Quantum free energy of three quartic wells in a row at T = 1

With ħ and Boltzmann's constant 1, H = (p_x² + p_y² + p_z²)/2 + V on the whole of space, and V = −xy − yz + (1/4)x⁴ + (1/4)y⁴ + (1/4)z⁴. Bound F = −T ln Z, where Z = tr e^(−H/T).

Bounds are rounded outwards (lower ones down, upper ones up), and the gaps between them come from the printed numbers, unless stated otherwise.

Take a Gaussian state centred at 0 with covariances [8/11, 4/11, 2/11; 4/11, 9/11, 4/11; 2/11, 4/11, 8/11] in position and [8/7, −1/7, 0; −1/7, 8/7, −1/7; 0, −1/7, 8/7] in momentum. By Wick, ⟨x⁴⟩ = 192/121, ⟨y⁴⟩ = 243/121, ⟨z⁴⟩ = 192/121, ⟨xy⟩ = 4/11 and ⟨yz⟩ = 4/11, so ⟨H⟩ = 12/7 + 48/121 + 243/484 + 48/121 − 4/11 − 4/11 = 703/308. The covariances' product has eigenvalues (n + ½)² = (68 − 2√257)/77, 48/77, (68 + 2√257)/77, and those Bose occupations give the entropy S = Σ[(n + 1)ln(n + 1) − n ln n] ≈ 2.2936. Any state has ⟨H⟩ − TS ≥ F (Gibbs–Bogoliubov), so F ≤ −0.0111.

Oscillator states |n,m,l⟩ of frequencies 4/3, 4/3 and 4/3 have ⟨H⟩ = (27/128)n² + (27/128)m² + (27/128)l² + (337/384)n + (337/384)m + (337/384)l + 337/256, whose lowest values are 1.316, 2.405, 2.405, 2.405, 3.493, 3.493, 3.493. By Peierls's inequality their Boltzmann factors sum to at most Z, so all those with n, m, l ≤ 9 together give F ≤ 0.2583.

From below, V = (4/5)x² − xy + (9/10)y² − yz + (4/5)z² − 209/100 + P with P = (1/4)(x² − 8/5)² + (1/4)(y² − 9/5)² + (1/4)(z² − 8/5)² ≥ 0. Dropping P lowers every level, and leaves a harmonic well with floor −209/100, Hessian [8/5, −1, 0; −1, 9/5, −1; 0, −1, 8/5] and ω² = (17 − √201)/10, 8/5, (17 + √201)/10. The floor plus Σ T ln(2 sinh(ω/2T)), about −2.0900 − 0.6207 + 0.3008 + 0.6952, gives F ≥ −1.7147.

Another split, picked for its gap in a larger basis, is V = (5/4)x² − xy + (3/2)y² − yz + (5/4)z² − 43/8 + P with P = (1/4)(x² − 5/2)² + (1/4)(y² − 3)² + (1/4)(z² − 5/2)². Now keep P, and let Π project on the harmonic well's states of few quanta. The levels of ΠHΠ bound F from above. Replacing P by the smaller PΠ(ΠPΠ)⁻¹ΠP (Bazley–Fox) bounds it from below, and changes only finitely many harmonic levels, so the rest sum exactly. Gaps are relative to the estimated mean energy above V's minimum, Δ ≈ 3.61.
quanta | states | F ≥ | F ≤ | gap/Δ | time
1 | 4 | −2.325 | 0.518 | 79% | <0.01 s
2 | 10 | −1.538 | 0.112 | 46% | <0.01 s
3 | 20 | −0.920 | −0.096 | 23% | 0.01 s
4 | 35 | −0.562 | −0.191 | 10% | 0.02 s
6 | 84 | −0.331 | −0.252 | 2.2% | 0.07 s
8 | 165 | −0.287 | −0.271 | 0.44% | 0.2 s
11 | 364 | −0.2784 | −0.2768 | 0.044% | 1 s
14 | 680 | −0.27765 | −0.27748 | 0.0047% | 4 s
With 35 states the first levels lie in [0.97, 1.00], [1.26, 1.37], [2.01, 2.14], [2.15, 2.23], [2.34, 2.74], [2.69, 2.84], [2.71, 3.34]. With the first split, 84 states would leave an unrounded gap of 9.1% of Δ. That split's harmonic bound beats the first row's lower bound.

These are the bounds on F over a range of temperatures, with each simple method's parameters chosen anew.
T | harmonic: F ≥ | 680 states | Gaussian: F ≤ | Peierls: F ≤
2 | −5.612 | [−3.560, −3.542] | −3.129 | −2.921
1 | −1.715 | [−0.278, −0.277] | −0.011 | 0.259
1/2 | −0.472 | [0.682, 0.683] | 0.869 | 1.136
1/4 | −0.117 | [0.922, 0.923] | 1.059 | 1.251